Bounds on the charge dispersion of a superconducting island with Josephson energy −15 cos φ + 0.8 cos 2φ + 4 cos 3φ + 5 cos 4φ

A superconducting island has H = 4(n − g)² + V in units of its charging energy e²/2C, with V = −15 cos φ + 0.8 cos 2φ + 4 cos 3φ + 5 cos 4φ. The phase φ has period 2π, and n = −i d/dφ counts Cooper pairs, with no cut-off. The offset charge is g. Bound the charge dispersion, Δ, which is the ground energy at g = ½ minus that at g = 0.

Bounds, including derived ones, are rounded outwards (lower ones down, upper ones up). The relative width of Δ's interval comes from the printed numbers.

Gauging g away makes ψ periodic at g = 0 and antiperiodic at g = ½. Let E₀ be the lowest periodic level, and E₊ and E₋ the lowest even and odd antiperiodic ones, so that Δ = min(E₊, E₋) − E₀. In z = cos φ, V = 40z⁴ + 16z³ − 38.4z² − 27z + 4.2. Each of these states has the sign of a known function G, so μₜ = ∫zᵗ Gψ dφ are moments of a positive measure (Handy and Bessis). Write (H − E)Gh = GR, with primes for d/dz. Then ∫GRψ = 0 for h = zᵗ is their recursion, and their Hankel minors are nonnegative.
For E₀, with G = 1 and μ₀ = 1:
  R = (4z² − 4)h″ + 4zh′ + (40z⁴ + 16z³ − 38.4z² − 27z + 4.2 − E)h
  40μₜ₊₄ + 16μₜ₊₃ − 38.4μₜ₊₂ − 27μₜ₊₁ + [0.2(20t² + 21) − E]μₜ − 4t(t − 1)μₜ₋₂ = 0
  μ₄ = −0.105 + 0.025E + 0.675μ₁ + 0.96μ₂ − 0.4μ₃
  μ₅ = 0.042 − 0.01E − 0.475μ₁ + 0.025Eμ₁ + 0.291μ₂ + 1.12μ₃
  μ₆ = (412 + 140E + 4190μ₁ − 50Eμ₁ + 1501μ₂ + 125Eμ₂ − 785μ₃)/5000
  μ₂μ₄ − μ₃² = −0.105μ₂ + 0.025Eμ₂ + 0.675μ₁μ₂ + 0.96μ₂² − 0.4μ₂μ₃ − μ₃² ≥ 0
For E₊, with G = cos(φ/2) and μ₀ = 1:
  R = (4z² − 4)h″ + (8z − 4)h′ + (40z⁴ + 16z³ − 38.4z² − 27z + 5.2 − E)h
  40μₜ₊₄ + 16μₜ₊₃ − 38.4μₜ₊₂ − 27μₜ₊₁ + [0.4(10t² + 10t + 13) − E]μₜ − 4tμₜ₋₁ − 4t(t − 1)μₜ₋₂ = 0
  μ₄ = −0.13 + 0.025E + 0.675μ₁ + 0.96μ₂ − 0.4μ₃
  μ₅ = 0.152 − 0.01E − 0.6μ₁ + 0.025Eμ₁ + 0.291μ₂ + 1.12μ₃
  μ₆ = (72 + 140E + 5440μ₁ − 50Eμ₁ + 376μ₂ + 125Eμ₂ − 785μ₃)/5000
  μ₂μ₄ − μ₃² = −0.13μ₂ + 0.025Eμ₂ + 0.675μ₁μ₂ + 0.96μ₂² − 0.4μ₂μ₃ − μ₃² ≥ 0
For E₋, with G = sin(φ/2) and μ₀ = 1:
  R = (4z² − 4)h″ + (8z + 4)h′ + (40z⁴ + 16z³ − 38.4z² − 27z + 5.2 − E)h
  40μₜ₊₄ + 16μₜ₊₃ − 38.4μₜ₊₂ − 27μₜ₊₁ + [0.4(10t² + 10t + 13) − E]μₜ + 4tμₜ₋₁ − 4t(t − 1)μₜ₋₂ = 0
  μ₄ = −0.13 + 0.025E + 0.675μ₁ + 0.96μ₂ − 0.4μ₃
  μ₅ = −0.048 − 0.01E − 0.6μ₁ + 0.025Eμ₁ + 0.291μ₂ + 1.12μ₃
  μ₆ = (472 + 140E + 3440μ₁ − 50Eμ₁ + 376μ₂ + 125Eμ₂ − 785μ₃)/5000
  μ₂μ₄ − μ₃² = −0.13μ₂ + 0.025Eμ₂ + 0.675μ₁μ₂ + 0.96μ₂² − 0.4μ₂μ₃ − μ₃² ≥ 0

An h with R > 0 contradicts this, and so excludes E. For G = 1 and E = −7,
  h = z⁴ − z² − 1.2z − 0.2
  h′ = 4z³ − 2z − 1.2
  h″ = 12z² − 2
  R = 40z⁸ + 16z⁷ − 78.4z⁶ − 91z⁵ + 86.4z⁴ + 69.88z³ − 35.12z² − 12.84z + 5.76
R is positive for −1 < z < 1, with minimum 0.49 at z ≈ 0.407. Here h changes sign at z ≈ −0.198. Kept only where h < 0, so that hR < 0, the test function is a trial state of energy below E, so E₀ < −7.
For G = cos(φ/2) and E = −10.4,
  h = −z⁴ − 0.7z³ + 1.4z² + 0.9z + 0.98
  h′ = −4z³ − 2.1z² + 2.8z + 0.9
  h″ = −12z² − 4.2z + 2.8
  R = −40z⁸ − 44z⁷ + 83.2z⁶ + 112.28z⁵ − 76.86z⁴ − 85.2z³ + 49.908z² + 0.38z + 0.488
R is positive for −1 < z < 1, with minimum 0.16 at z ≈ 0.747. As h > 0 too, the local energy E + R/h exceeds E, and E₊ > −10.4 (Barta).
The table has the best bounds found as more moments are used, each with an exactly checked h. Diagonalization guides the search for E.

moments up to | E₀ | E₊ | E₋ | Δ | seconds
z⁴ | [−18.5, 17.0] | [−17.5, 18.0] | [−17.5, 17.9] | ≤ 36.4 | 0.1
z⁶ | [−16.8, −1.4] | [−16.6, −1.9] | [−7.4, 6.8] | ≤ 14.9 | 0.1
z⁸ | [−10.6, −7.7] | [−10.2, −8.9] | [−5.8, 2.3] | ≤ 1.7 | 0.1
z¹⁰ | [−9.99, −9.09] | [−9.82, −9.21] | [−3.41, −3.02] | ≤ 0.78 | 0.1
z¹² | [−9.571, −9.515] | [−9.549, −9.531] | [−3.27, −3.11] | ≤ 0.04 | 0.2
z¹⁶ | [−9.54384, −9.54343] | [−9.54094, −9.540827] | [−3.1814, −3.1802] | [0.002490, 0.003013] | 0.3
z²⁰ | [−9.5436340, −9.5436325] | [−9.54087696, −9.54087659] | [−3.1808712, −3.1808669] | [0.00275554, 0.00275741] | 0.4

The last interval for Δ has a width of 6.8×10⁻⁴ times its midpoint. At g = ½ the ground state is even about φ = 0 in this gauge, and the first excitation energy lies in [6.36000539, 6.36001006].

The same method gives Δ as the capacitance is scaled, with V and the unit of energy kept. The factor 3 was not tried, as diagonalization gives too small a Δ there.

factor | Δ
0.5 | [0.060419, 0.060440]
1 | [0.00275554, 0.00275741]
2 | [0.000040986, 0.000041040]